Spin conditions in density-matrix bounds: H₂AsOH with its H1–O–As–H2 dihedral at 60°, (6e, 6o)

The model geometry is Cs, with these bond lengths in Å: As–O 1.80; O–H1 0.96; As–H2, As–H3 1.53. Angles: H2–As–O 96°, H1–O–As 109°. Dihedral: H2–As–O–H1 134°. From there the two halves turn rigidly about As–O, until the dihedral H1–O–As–H2 is 60°. H is the Coulomb Hamiltonian of 6 electrons in the 6 natural orbitals of a CASSCF/cc-pVDZ solution, averaged equally over triplet and singlet, with 19 inner orbitals kept full. This finite model is defined by its integrals in double precision, and its lower bounds say nothing about the continuum.

Orbitals (main atomic weights; outer means beyond the valence shells):
1: σ(As–O); O 2p 59%, As 4p 21%
2: σ(O–H1); O 2p 66%, H1 1s 27%
3: mixed; As 4p 56%, As 4s 21%
4: σ*(As–O); As 4p 67%, O 2p 13%
5: σ*(O–H1); H1 1s 57%, O 2p 25%
6: outer

The determinant Φ with occupations |221100⟩ and unpaired spins up lies at −2310.5886 hartree. E is H's lowest triplet eigenvalue, in millihartree (mEh) from there, and −E will be called the correlation energy. How much does each way of imposing the spin tighten the lower bound, and can the bounds order the triplet and the singlet of this H?

Energy bounds are rounded outwards (lower ones down, upper ones up). The gaps and percentages that follow come from the printed numbers.

⟨H⟩ is linear in the one- and two-electron density matrices (the moments), so its minimum under conditions that every state obeys is a lower bound, here certified in interval arithmetic. The minimizing moments are called the optimum. With annihilators a, occupations n = a†a and their total N, ⟨B†B⟩ ≥ 0 for any linear combination B of monomials aa (D), a†a† (Q) or a†a (G). For aaa (T1) or a†aa (T2), the three-electron terms cancel in ⟨B†B + BB†⟩ ≥ 0. T2′ is ⟨B†B + CC†⟩ ≥ 0, where C is of type a†aa and B adds single annihilators to it.

Full CI (189 triplet functions) gives a state Ψ with the leading weights |221100⟩ 0.975, |201120⟩ 0.0073, |111111⟩ 0.0030, |121101⟩ 0.0026, |021102⟩ 0.0020, |111210⟩ 0.0013 and occupations 1.980, 1.977, 1.002, 1.001, 0.023, 0.017. Ψ proves E ≤ −53.861 and is numerically exact, so a lower bound's gap to that is its own slack. The lowest singlet (led by |222000⟩ 0.967, |220200⟩ 0.0083) is at most −229.943, the lowest quintet (led by |211110⟩ 0.943, |121101⟩ 0.024) is at most 733.5 and the lowest septet (led by |111111⟩ 1.00) is at most 1703.4.

With only ⟨X(N − 6)⟩ = 0, for X = 1 or a†a, every spin is admitted, so the singlet caps the bound at −229.943. ⟨X(S_z − 1)⟩ = 0 admits every S ≥ 1. ⟨S²⟩ = 2 on spin-averaged moments admits mixtures, such as 2/3 singlet and 1/3 quintet (2/3×0 + 1/3×6 = 2). Those trial states give 2/3×(−229.943) + 1/3×733.5 ≈ 91.2, which is above E, so this mixture does no harm. One can also fix ⟨S²⟩ together with any S_z of the triplet. In the top component, S_z = 1, which is Ψ's and has 4 ↑ and 2 ↓ electrons, ⟨S₋S₊⟩ = 2 − 1×2 = 0, so ⟨XS₊⟩ = 0 as well.

Lower bounds on E, with gaps over the correlation energy (– was not run):
imposed | moments | DQG | DQG+T1 | DQG+T1+T2′ | seconds | ⟨S²⟩ at DQG
no spin | 372 | −232.3 (331%) | −230.7 (328%) | −230.1 (327%) | 0.08/0.2/1.3 | 0.00
S², averaged | 372 | −63.06 (17%) | −55.127 (2.4%) | −54.354 (0.92%) | 0.1/0.2/1.2 | 2.00
S_z = 1 alone | 948 | −55.212 (2.5%) | −54.227 (0.68%) | – | 0.6/1.0 | 2.00
S², S_z = 0 | 948 | −62.63 (16%) | −54.812 (1.8%) | – | 0.5/0.9 | 2.00
S², S_z = 1, S₊ | 948 | −55.201 (2.5%) | −54.226 (0.68%) | −53.910 (0.091%) | 0.6/1/6.5 | 2.00

The top component closes 85% of the averaged DQG gap. In a true triplet, the projection theorem gives that component's n↑, n↓ = n/2 ± 1/2 ⟨s·S⟩ for an orbital with occupation n and spin s. At the DQG optima (uncertified):
orbital | n↑, n↓ in Ψ | top component | averaged n | averaged ⟨s·S⟩ | implied n↑, n↓
1 | 0.993, 0.987 | 0.993, 0.986 | 1.971 | 0.019 | 0.995, 0.976
2 | 0.989, 0.988 | 0.988, 0.988 | 1.967 | 0.019 | 0.993, 0.974
3 | 0.999, 0.003 | 0.999, 0.004 | 1.052 | 0.967 | 1.010, 0.043
4 | 0.996, 0.005 | 0.996, 0.005 | 0.956 | 0.966 | 0.961, −0.005
5 | 0.012, 0.011 | 0.012, 0.012 | 0.033 | 0.017 | 0.025, 0.008
6 | 0.012, 0.005 | 0.013, 0.005 | 0.023 | 0.012 | 0.018, 0.006
No triplet has n₃↑ = 1.010 or n₄↓ = −0.005.

Even in the top component, the DQG optimum violates T1, for example on orbitals 2 [σ(O–H1)], 5 [σ*(O–H1)] and 6 [outer]. Take B₁ = a₅↓a₅↑a₂↓ and B₂ = a₆↑a₅↓a₂↓ (braces are anticommutators).
rounded mean of | Ψ | DQG
{B₁†, B₁} = n₂↓n₅↑n₅↓ + (1−n₂↓)(1−n₅↑)(1−n₅↓) = 1 − n₂↓ − n₅↑ − n₅↓ + n₂↓n₅↑ + n₂↓n₅↓ + n₅↑n₅↓ | 0.0009 | 0.0007
{B₂†, B₂} = n₂↓n₅↓n₆↑ + (1−n₂↓)(1−n₅↓)(1−n₆↑) | 0.0006 | 0.0002
{B₁†, B₂} = −[n₂↓n₅↓ − (1−n₂↓)(1−n₅↓)]a†₅↑a₆↑ = (1 − n₂↓ − n₅↓)a†₅↑a₆↑ | −0.0006 | −0.0009
In the last column the cross term's size exceeds the Cauchy–Schwarz limit √(0.0007×0.0002) = 0.0004. For B = B₁ + B₂, ⟨B†B + BB†⟩ = 0.0007 + 0.0002 − 2×0.0009 = −0.0009, against 0.0003 in Ψ. Alone, this 2×2 block gives E ≥ −55.186, closing 1.1% of the gap.

There too, the DQG optimum violates T2, for example on orbitals 1 [σ(As–O)], 2 [σ(O–H1)], 5 [σ*(O–H1)] and 6 [outer]. Take B₁ = a†₅↓a₆↑a₅↑ and B₂ = a†₁↓a₅↑a₂↑.
rounded mean of | Ψ | DQG
{B₁†, B₁} = n₅↑(1−n₅↓)n₆↑ + (1−n₅↑)n₅↓(1−n₆↑) = n₅↓ − n₅↑n₅↓ + n₅↑n₆↑ − n₅↓n₆↑ | 0.00215 | 0.00251
{B₂†, B₂} = (1−n₁↓)n₂↑n₅↑ + n₁↓(1−n₂↑)(1−n₅↑) | 0.00039 | 0.00039
{B₁†, B₂} = −[n₅↑ + (1−n₅↑)]a†₁↓a†₆↑a₅↓a₂↑ = −a†₁↓a†₆↑a₅↓a₂↑ | 0.00061 | 0.00139
In the last column the cross term's size exceeds the Cauchy–Schwarz limit √(0.00251×0.00039) = 0.00099. For B = B₁ − 2B₂, ⟨B†B + BB†⟩ = 0.00251 + 4×0.00039 − 4×0.00139 = −0.00149, against 0.00127 in Ψ. Alone, this 2×2 block gives E ≥ −55.196, closing 0.4% of the gap.

With averaged moments, the DQG optimum violates T1, for example on orbitals 2 [σ(O–H1)], 3 [mixed] and 5 [σ*(O–H1)]. For B = a₅↑a₃↓a₂↑, {B†, B} = n₂↑n₃↓n₅↑ + (1−n₂↑)(1−n₃↓)(1−n₅↑) = 1 − n₂↑ − n₃↓ − n₅↑ + n₂↑n₃↓ + n₂↑n₅↑ + n₃↓n₅↑ has the mean 0.001 in the averaged Ψ, but −0.004 in that optimum.

The singlet is bounded with averaged moments and ⟨S²⟩ = 0. With the top component's bounds and the two trial energies, that encloses its height above the triplet.
conditions | singlet ≥ | at least | at most
DQG | −232.13 | −232.13 − (−53.861) = −178.269 | −229.943 − (−55.201) = −174.742
DQG+T1 | −230.606 | −230.606 − (−53.861) = −176.745 | −229.943 − (−54.226) = −175.717
DQG+T1+T2′ | −230.063 | −230.063 − (−53.861) = −176.202 | −229.943 − (−53.910) = −176.033
DQG proves that the singlet is the lower of the two in these orbitals, and the last rung pins the splitting to a width of 0.169, or 0.096% of the trial energies' difference.